Choosing moments to bound the energy of a heptagonal bipyramid in the Hubbard model

The nine sites have one orbital each, and the 21 bonds are 1–2–…–8, 1–7, 1–8, 1–9, 2–8, 2–9, 3–8, 3–9, 4–8, 4–9, 5–8, 5–9, 6–8, 6–9 and 7–9. The Hamiltonian is H = −t Σ hᵢⱼ + U Σ nᵢ↑nᵢ↓, where hᵢⱼ = Σσ (c†ᵢσ cⱼσ + h.c.) hops along a bond. Here t = −1 and U = 12, so energies are in units of |t|.

E₀ is the lowest energy of this finite lattice model with eight electrons. Which of 10 families of constraints raise a lower bound on it most cheaply?

Bounds are rounded outwards (lower ones down, upper ones up), and in the table of candidates, shares between 1.5% and 2% are rounded down. Unless stated otherwise, gaps and percentages come from the printed numbers.

The one-electron levels are −2.873, −1.802 (twice), −0.445 (twice), 0, 1.247 (twice) and 4.873, so eight free electrons leave an open shell, with two in the two orbitals at −0.445, at a total of −13.84. With the interaction, the best determinant found, with Sᶻ = 2, gives E₀ ≤ −4.935, and a Lanczos vector of spin 0 over 15,876 determinants gives E₀ ≤ −5.499. Their difference, 0.564, serves as the correlation energy.

A ground state makes the matrix ⟨A†B⟩ positive semidefinite for A, B in any list of operators, and has ⟨A†(Σnᵢ − 8)⟩ = 0, so the least ⟨H⟩ under these conditions is a lower bound. The first list has 1, cᵢσ, nᵢ, nᵢ↑nᵢ↓, cᵢ↑cᵢ↓, the spins Sᵢ and their adjoints. Averaging over spin rotations and the 28 permutations of the sites that preserve H leaves 35 unknown moments, and the bound is −13.844, which up to rounding is no better than dropping the interaction. No state has the optimal moments found. They make site 1 empty, single and double with probabilities p₀ = 0.037, p₁ = 0.963 and p₂ = 0.000, for which Cauchy–Schwarz limits √(⟨h₁₂⟩² + ⟨h₁₇⟩² + ⟨h₁₈⟩² + ⟨h₁₉⟩²) to √(8p₁)(√p₀ + √p₂) = 0.53, yet they have √(0.945² + 0.945² + 0.516² + 0.516²) = 1.52.

At site 1 the equations of motion are
  [c₁↑, H] = c₂↑ + c₇↑ + c₈↑ + c₉↑ + 12n₁↓c₁↑,
  [n₁↓c₁↑, H] = 12n₁↓c₁↑ + (n₁↓c₂↑ − S⁻₁c₂↓ + c†₂↓c₁↑c₁↓) + (n₁↓c₇↑ − S⁻₁c₇↓ + c†₇↓c₁↑c₁↓) + (n₁↓c₈↑ − S⁻₁c₈↓ + c†₈↓c₁↑c₁↓) + (n₁↓c₉↑ − S⁻₁c₉↓ + c†₉↓c₁↑c₁↓).
They suggest some of these 10 candidates, each taken together with adjoints, spin-rotated images and i ↔ j:
- Hubbard operators: nᵢ↓cᵢ↑ on the 9 sites
- bond hops: c†ᵢσ cⱼσ′ on the 21 bonds
- bond pairs: cᵢσ cⱼσ′ on the 21 bonds
- spin-dressed electrons: Sᶻᵢcⱼ↑ + S⁻ᵢcⱼ↓ on the 21 bonds
- pair-dressed holes: c†ⱼ↓cᵢ↑cᵢ↓ on the 21 bonds
- spin twists: Sᵢ×Sⱼ on the 21 bonds
- spin-dressed Hubbard operators: Sᶻᵢ(nⱼ↓ − ½)cⱼ↑ + S⁻ᵢ(nⱼ↑ − ½)cⱼ↓ on the 21 bonds
- distant spin dressings: Sᶻᵢcₖ↑ + S⁻ᵢcₖ↓ on the 15 pairs i, k two bonds apart
- distant hops: c†ᵢσ cₖσ′ on the 15 pairs i, k two bonds apart
- three-site density matrices: ρ ⪰ 0 on the 56 connected triples

Each round tries every candidate left. The table gives the share of the remaining gap that it closes, and in brackets the moments that it adds. Of those that close at least 2% and a third of the round's largest share, the best per added moment is kept. A row ends when its family is kept. We stop after six rounds. Figures for sets whose bounds aren't printed use unrounded values.

candidate | round 1 | round 2 | round 3 | round 4 | round 5 | round 6
Hubbard operators | 64% (11)
bond hops | 48% (67) | 0% (64) | <0.1% (52) | 0% (44) | 4% (44) | 0.2% (28)
bond pairs | 24% (38) | 0% (35) | 0% (29) | 0% (29) | 0% (29) | 0% (17)
spin-dressed electrons | 0% (62) | 53% (68)
pair-dressed holes | 20% (59) | 1% (70) | 4% (99) | 3% (120) | 1.6% (166) | 3% (123)
spin twists | 0% (13) | 0% (13) | 0% (13) | 0% (13) | 0% (7) | 0% (7)
spin-dressed Hubbard operators | 0% (70) | 15% (68) | 27% (100) | 30% (146)
distant spin dressings | 0% (51) | 31% (55) | 27% (88)
distant hops | 3% (62) | 1% (59) | 1% (48) | 0% (39) | 1% (39) | <0.1% (35)
three-site density matrices | 57% (221) | 38% (210) | 24% (173) | 15% (165) | 22% (128)

round | added | moments | largest block | seconds for the kept set | E₀ ≥ | gap/correlation energy
1 | Hubbard operators | 46 | 10 | 0.03 | −8.464 | 526%
2 | spin-dressed electrons | 114 | 25 | 0.1 | −6.902 | 249%
3 | distant spin dressings | 202 | 40 | 0.2 | −6.529 | 183%
4 | spin-dressed Hubbard operators | 348 | 55 | 0.8 | −6.222 | 128%
5 | three-site density matrices | 476 | 55 | 1.1 | −6.061 | 100%
6 | pair-dressed holes | 599 | 70 | 1.8 | −6.046 | 97%

The spin-dressed electrons work together with the Hubbard operators: they raise the bound by under 0.001 in round 1, but by 1.562 in round 2. Once the Hubbard operators are in, the gain from three-site density matrices falls from 4.776 to 1.121. Leaving one family out of the final set multiplies its gap by 3.4 (Hubbard operators), 1.91 (spin-dressed electrons), 1.27 (distant spin dressings), 1.54 (spin-dressed Hubbard operators), 1.30 (three-site density matrices) and 1.03 (pair-dressed holes).

Here are some uncertified moments of the optima found, beside the symmetry-averaged trial state's. Spin correlations are left out where the energy needn't fix them yet.

moment | round 1 | round 2 | round 6 | trial state
⟨n₁⟩ | 0.888 | 0.892 | 0.894 | 0.883
⟨n₈⟩ | 0.890 | 0.877 | 0.872 | 0.909
⟨n₁↑n₁↓⟩ | 0.014 | 0.017 | 0.016 | 0.013
⟨n₈↑n₈↓⟩ | 0.017 | 0.022 | 0.022 | 0.028
⟨h₁₂⟩ | −0.589 | −0.519 | −0.472 | −0.419
⟨h₁₈⟩ | −0.425 | −0.375 | −0.329 | −0.310
⟨S₁·S₂⟩ | – | −0.183 | −0.162 | −0.168
⟨S₁·S₈⟩ | – | −0.088 | −0.014 | −0.117

With the multipliers checked in interval arithmetic, the families kept give −6.046 ≤ E₀ ≤ −5.499. For other values of U, here is the bracket with the first list and Hubbard operators, and the share of it that one more family closes.

U | −8 | −2 | 1 | 2 | 4 | 8 | 16
E₀ ≤ | −36.930 | −18.326 | −12.259 | −10.868 | −8.677 | −6.372 | −5.194
E₀ ≥ | −38.532 | −19.008 | −12.670 | −11.806 | −10.578 | −9.184 | −8.040
bond hops | 0% | 0% | 0% | 0% | 0% | 0% | 0%
bond pairs | 0% | 0% | 0% | 0% | 0% | 0% | 0%
spin-dressed electrons | 11% | 15% | 45% | 43% | 42% | 48% | 57%
pair-dressed holes | 15% | 5% | 1% | 1% | 1% | 1% | 1%
spin twists | 0% | 0% | 0% | 0% | 0% | 0% | 0%
spin-dressed Hubbard operators | 7% | 5% | 3% | 2% | 3% | 9% | 21%
distant spin dressings | 11% | 37% | 63% | 56% | 43% | 33% | 30%
distant hops | 0% | 0% | 0% | 3% | 3% | 1% | 1%
three-site density matrices | 30% | 15% | 27% | 34% | 34% | 35% | 43%